Temple and Lehmann bounds for a Cornell potential with a softened coupling for bottomonium in the p wave

In the continuum in three dimensions, H = −0.2∇² + V(r), in GeV and GeV⁻¹, for two quarks of mass 5, with V(r) = −0.6(1 − e^(−4r))/r + 0.16r. Bound the lowest level E with ℓ = 1, using N-term polynomials in r times r² e^(−1.25r) or in r² times r² e^(−0.3r²) as reduced radial functions. Errors are relative to the kinetic energy.

Bounds are rounded outwards (lower ones down, upper ones up), and Temple's parameter ρ is rounded down. Errors and the gap come from the printed numbers.

Temple's bound, E ≥ ⟨H⟩ − σ²/(ρ − ⟨H⟩) with σ² = ⟨H²⟩ − ⟨H⟩², follows from (H − E)(H − ρ) ≥ 0. It needs a ρ above ⟨H⟩ and no higher than the rest of this sector's spectrum. Interval arithmetic shows V + 0.4/r² ≥ 0.8564 + 0.0149688/sinh²(0.3r) − 1.1475 sech²(0.3r). That Pöschl–Teller potential, a constant plus 0.2[α²s(s − 1)/sinh²(αr) − α²b(b + 1) sech²(αr)] with α = 0.3, s = 1.54 and b = 7.5, adds 0.2[−α²(b − s − 2n)²] to that constant for n nodes. It therefore has its second level at 0.8564 + 0.2[−(0.3·3.96)²] ≈ 0.5741, so take ρ = 0.57. For reference, node counting gives 0.25330558 < E < 0.25330559, with a kinetic energy near 0.327. The tables give the N-term Ritz upper bound, that state's variance and Temple bound, and Lehmann's lower bound. Brackets give errors from the middle of the node count's interval.

For u = r² e^(−1.25r), Hu/u = 0.4/r − 0.3125 + 0.16r + 0.6e^(−4r)/r. ⟨1/r⟩ = 5/8 = 0.625, ⟨r⟩ = 2 and ⟨e^(−4r)/r⟩ = 3125/228488 ≈ 0.0136769, so ⟨H⟩ ≈ 0.265706. The square is 0.16/r² − 0.25/r + 0.22565625 − 0.1r + 0.0256r² + 0.48e^(−4r)/r² − 0.375e^(−4r)/r + 0.192e^(−4r) + 0.36e^(−8r)/r², so ⟨H²⟩ ≈ 0.08333 − 0.15625 + 0.22566 − 0.20000 + 0.12288 + 0.01422 − 0.00513 + 0.00162 + 0.00253 ≈ 0.08886 and σ² ≈ 0.01826. Temple subtracts 0.01826/0.3043 ≈ 0.06001.
With u normalized and ru added, the matrices of 1, H and H² are S ≈ [[1, 2], [2, 4.8]], H ≈ [[0.265706, 0.54805], [0.54805, 1.65428]] and G ≈ [[0.0888614, 0.150964], [0.150964, 0.709443]]. From the unrounded entries, Ritz's equation is λ² − 0.921843λ + 0.173994 ≈ 0. Lehmann's bound, the best Temple bound in the span, is the root below ρ of det(G − ρH − λ(H − ρS)), here λ² − 2.46418λ + 0.538607 ≈ 0.
N | Ritz | its σ² | its Temple bound | Lehmann
1 | 0.266 (3.9%) | 0.0183 | 0.205 (15%) | 0.205 (15%)
2 | 0.265 (3.6%) | 0.0227 | 0.190 (19%) | 0.242 (3.5%)
3 | 0.2557 (0.73%) | 0.00362 | 0.2441 (2.8%) | 0.2520 (0.40%)
4 | 0.253375 (0.021%) | 0.0000844 | 0.25310 (0.063%) | 0.25317 (0.041%)
6 | 0.2533175 (0.0036%) | 0.0000214 | 0.253249 (0.017%) | 0.253256 (0.015%)
8 | 0.2533085 (0.00089%) | 0.0000276 | 0.253221 (0.026%) | 0.253275 (0.0094%)
At N = 8 (70 ms), the Ritz state's innermost 1% of probability carries 81% of σ², and its outermost 1% carries 4%. The node count's ρ = 0.597 would take Lehmann's bound to 0.2533029 (0.00082%).

For u = r² e^(−0.3r²), Hu/u = −0.6/r + 0.6 + 0.16r − 0.072r² + 0.6e^(−4r)/r. ⟨1/r⟩ = 4√15/(15√π) ≈ 0.5826925, ⟨r⟩ = 8√15/(9√π) ≈ 1.942308, ⟨r²⟩ = 25/6 ≈ 4.166667 and ⟨e^(−4r)/r⟩ ≈ 0.005607745, so ⟨H⟩ ≈ 0.264518. The square is 0.36/r² − 0.72/r + 0.168 + 0.2784r − 0.0608r² − 0.02304r³ + 0.005184r⁴ − 0.72e^(−4r)/r² + 0.72e^(−4r)/r + 0.192e^(−4r) − 0.0864r e^(−4r) + 0.36e^(−8r)/r², so ⟨H²⟩ ≈ 0.1440000 − 0.4195386 + 0.1680000 + 0.5407386 − 0.2533333 − 0.2237539 + 0.1260000 − 0.0066429 + 0.0040376 + 0.0008396 − 0.0003556 + 0.0005316 ≈ 0.080523 and σ² ≈ 0.010553. Temple subtracts 0.010553/0.30548 ≈ 0.03455.
Adding r²u gives S ≈ [[1, 4.16667], [4.16667, 24.3056]], H ≈ [[0.264518, 1.14093], [1.14093, 9.32706]] and G ≈ [[0.0805231, 0.359654], [0.359654, 4.55557]]. From the unrounded entries, Ritz's equation is λ² − 0.899795λ + 0.167826 ≈ 0. Lehmann's is λ² − 1.19277λ + 0.221755 ≈ 0.
N | Ritz | its σ² | its Temple bound | Lehmann
1 | 0.2646 (3.5%) | 0.0106 | 0.229 (7.4%) | 0.229 (7.4%)
2 | 0.264 (3.3%) | 0.0107 | 0.229 (7.4%) | 0.230 (7.1%)
3 | 0.2563 (0.92%) | 0.00543 | 0.238 (4.7%) | 0.2446 (2.7%)
4 | 0.2553 (0.61%) | 0.00436 | 0.241 (3.8%) | 0.2446 (2.7%)
6 | 0.25397 (0.20%) | 0.00225 | 0.2468 (2.0%) | 0.2484 (1.5%)
8 | 0.25359 (0.087%) | 0.00129 | 0.2495 (1.2%) | 0.2501 (0.98%)
At N = 8 (1.9 s), the Ritz state's innermost 1% of probability carries 56% of σ², and its outermost 1% carries 6%.

With ρ = 0.57, the tables give at best 0.253275 ≤ E ≤ 0.2533085, a gap of 0.010%.